A particle in a convex hexagon

The vertices are A(0, 0), B(8, 0), C(8, 1), D(5, 2), E(2, 2) and F(0, 1). Bound the lowest eigenvalue λ of the continuum −∇² with hard walls.

Bounds are rounded outwards (lower ones down, upper ones up), and mean energies are rounded up. Gaps and errors come from the printed bounds.

Each side has a linear function d that vanishes on it, and a point's distance from it is d/|∇d|.

side | function | length | value at (3, 1) | length/distance
AB | d₁ = y | 8 | 1 | 8
BC | d₂ = 8 − x | 1 | 5 | 1/5
CD | d₃ = 11 − x − 3y | √10 | 5 | 2
DE | d₄ = 2 − y | 3 | 1 | 3
EF | d₅ = x + 2 − 2y | √5 | 3 | 5/3
FA | d₆ = x | 1 | 3 | 1/3

The area is S = 13.5, the perimeter P = 18.398, and the last column adds up to Q = 15.200. As d₁ + d₄ = 2, the inradius is R ≤ 2/(1 + 1) ≤ 1.000. With j = 2.4048255… the first zero of J₀, the classical inequalities for convex regions give:

name | inequality | bound
Hersch | λ ≥ (π/2R)² | 2.467
Makai | λ ≥ (πP/4S)² | 1.145
Faber–Krahn | λ ≥ πj²/S | 1.345
Pólya–Szegő | λ ≤ j²Q/2S | 3.256
Pólya | λ ≤ (πP/2S)² | 4.583

Next, |∇ψ|² = (∂yψ)² + (∂xψ)². The longest chords in these directions are 2×(0, 1) (between E and (2, 0)) and 8×(1, 0) (between F and C). On a chord t×v, the squared derivative along v costs at least π²/t², so λ ≥ π²(1/4 + 1/64) ≥ 2.621.

Barta's bound is the infimum of −∇²φ/φ for a positive φ. With φ = d₁ d₂ d₄ d₆ that ratio is

2/(d₁d₄) + 2/(d₂d₆).

Exact Bernstein coefficients on 6 triangles show it to be at least 2.12. At (4, 1), where d = (1, 4, 4, 1, 4, 4), it is 2.125. This bound is below Hersch's.

Crouzeix–Raviart elements prove λ₂ ≥ 3.69, so Temple's bound is mean − variance/(3.69 − mean). The trial states are d₁d₂d₃d₄d₅d₆ times a polynomial. The mean energy and variance below belong to the polynomial that is best for Temple, and Rayleigh's upper bound has its own.

degree | terms | mean | variance | Temple | Rayleigh | gap/Rayleigh | time
0 | 1 | 4.488 | 26.9 | no bound | 4.488 | – | 7 ms
1 | 3 | 3.245 | 4.71 | no bound | 3.178 | – | 9 ms
2 | 6 | 2.995 | 3.82 | no bound | 2.936 | – | 9 ms
4 | 15 | 2.880 | 2.66 | no bound | 2.835 | – | 20 ms
6 | 28 | 2.9023 | 1.557 | 0.925 | 2.821 | 67% | 20 ms
8 | 45 | 2.921 | 1.2085 | 1.349 | 2.8143 | 52% | 40 ms

Lehmann–Goerisch with 891 quintic finite-element functions gives 2.809019 ≤ λ ≤ 2.809022. Measured from the latter, Temple's error at degree 8 is about 280 times Rayleigh's. At D, with 161.6°, ψ grows as r^1.11, but these polynomials as r².